Building a superpotential for a Coulomb potential with delayed screening in four dimensions, one function at a time

In the continuum in four dimensions, H = −½∇² + V(r) in atomic units, with V(r) = −(1/r + 0.1)e^(−0.1r). Bound the lowest level E with ℓ = 0 and with ℓ = 2 by factorizing H. Errors are relative to the binding energy.

Bounds are rounded outwards (lower ones down, upper ones up). Errors come from the printed numbers, unless stated otherwise.

For ℓ = 0 and any φ(r), let A = d/dr − 3/(2r) + φ. On reduced radial functions H = ½A†A + L, where L = V + ½(φ′ + 3φ/r − φ²), so E ≥ inf L (Barta), as A†A ≥ 0. If the solution of Au = 0 has a finite norm and energy, it gives the upper bound ⟨L⟩. Maximizing inf L is a convex problem. Of 27 candidate terms, each step adds the one that does best and can be rounded and proved in interval arithmetic, with near ties going to the shorter formula. A few of the others, picked by rank, are compared with it, using unrounded and uncertified optima. The tables give each step's bounds, L at a few radii, and the time to round and prove the lower bound. Errors are measured from the middle of the node count's interval.

1. Alone, a constant leaves an error of 5.9%. Using 1/(10 + r) instead would make it 2.6 times as large, and using e^(−0.1r) instead would make it 3.1 times as large. With φ = 2/3, L = 1/r − 2/9 − e^(−0.1r)/r − 0.1e^(−0.1r) ≥ −0.223, tightest at r = 0 and ∞. Here u = r^(3/2) exp(−2r/3).
2. Adding 1/(10 + r) removes 75% of the error. That gain would be 98% as large with e^(−0.1r), 52% with 1/r and under 1% with r e^(−r). With φ = 0.653 + 0.3/(10 + r), L = 0.9795/r − 0.2132045 − e^(−0.1r)/r − 0.1e^(−0.1r) + 0.45/(r(10 + r)) − 0.1959/(10 + r) − 0.195/(10 + r)² ≥ −0.2137, tightest at r ≈ 2.1. Here u = r^(3/2) (10 + r)^(−0.3) exp(−0.653r).
3. Adding r/(100 + r²) removes 97% of the error. That gain would be 99% as large with r e^(−0.01r²), 94% with r/√(25 + r²) and under 1% with 1/r. With φ = 0.649 + 0.19/(10 + r) + 0.6224r/(100 + r²), L = 0.9735/r − 0.2106005 − e^(−0.1r)/r − 0.1e^(−0.1r) + 0.285/(r(10 + r)) − 0.12331/(10 + r) + 1.2448/(100 + r²) − 0.4039376r/(100 + r²) − 0.11305/(10 + r)² − 0.118256r/((10 + r)(100 + r²)) − 0.81609088r²/(100 + r²)² ≥ −0.210613, tightest at r ≈ 1.4 and 4.6.
4. Adding r e^(−0.25r²) removes 58% of the error. That gain would be 97% as large with r/(4 + r²). With φ = 0.648 + 0.189/(10 + r) + 0.65r/(100 + r²) + 0.00061r e^(−0.25r²), φ′ = −0.189/(10 + r)² − 0.65(10 + r)(r − 10)/(100 + r²)² + 0.000305(2 − r²)e^(−0.25r²) and L ≥ −0.21056, tightest at r ≈ 1.9 and 5.0.

A validated node count gives −0.210520999 < E < −0.210520998.
step | lower | error | upper | error | L(0.5) | L(1.5) | L(2.7) | L(4.4) | L(8) | time
1 | −0.223 | 5.9% | −0.21041 | 0.053% | −0.220 | −0.215 | −0.211 | −0.206 | −0.198 | 7 ms
2 | −0.2137 | 1.5% | −0.210486 | 0.017% | −0.1865 | −0.2125 | −0.2130 | −0.2088 | −0.2002 | 30 ms
3 | −0.210613 | 0.044% | −0.21052088 | 0.000056% | −0.20934 | −0.210610 | −0.210529 | −0.210610 | −0.209609 | 60 ms
4 | −0.21056 | 0.019% | −0.210520908 | 0.000043% | −0.210511 | −0.210552 | −0.210531 | −0.210539 | −0.209735 | 0.1 s

Refitting without one term multiplies the final unrounded error by 11 (a constant), 320 (1/(10 + r)), 45 (r/(100 + r²)) and 2.4 (r e^(−0.25r²)).

For ℓ = 2, L = V + ½(φ′ + 7φ/r − φ²).

1. Alone, 1/(50 + r) leaves an error of 17%. Using e^(−0.02r) instead would make it 1.3 times as large, and using 1/√r instead would make it 3.4 times as large. With φ = 19/(50 + r), L = −e^(−0.1r)/r − 0.1e^(−0.1r) + 66.5/(r(50 + r)) − 190/(50 + r)² ≥ −0.0156, tightest at r ≈ 10. Here u = r^(7/2) (50 + r)⁻¹⁹.
2. Adding e^(−0.1r) removes 97% of the error. That gain would be 99% as large with 1/(20 + r). With φ = 22/(50 + r) − 0.154e^(−0.1r), L = −1.539e^(−0.1r)/r − 0.0923e^(−0.1r) − 0.011858e^(−0.2r) + 77/(r(50 + r)) + 3.388e^(−0.1r)/(50 + r) − 253/(50 + r)² ≥ −0.013373, tightest at r ≈ 2.3 and 13. Here u = r^(7/2) (50 + r)⁻²² exp(−1.54e^(−0.1r)).
3. Adding 1/(20 + r) removes 90% of the error. That gain would be 92% as large with e^(−0.02r). With φ = 30.6/(50 + r) − 0.0592e^(−0.1r) − 5.3416/(20 + r), φ′ = −30.6/(50 + r)² + 0.00592e^(−0.1r) + 5.3416/(20 + r)² and L ≥ −0.0133127, tightest at r ≈ 10 and 18.

A validated node count gives −0.0133056514 < E < −0.0133056513.
step | lower | error | upper | error | L(4) | L(8.4) | L(13) | L(18) | L(30) | time
1 | −0.0156 | 17% | −0.01313 | 1.3% | 0.0081 | −0.0147 | −0.0149 | −0.0125 | −0.0086 | 10 ms
2 | −0.013373 | 0.51% | −0.0133045 | 0.0087% | −0.013329 | −0.013325 | −0.013370 | −0.013284 | −0.012518 | 30 ms
3 | −0.0133127 | 0.053% | −0.013305622 | 0.00022% | −0.0132079 | −0.0133101 | −0.0133107 | −0.0133125 | −0.013184 | 70 ms

These factorizations alone put the excitation energy between 0.197208 and 0.197255.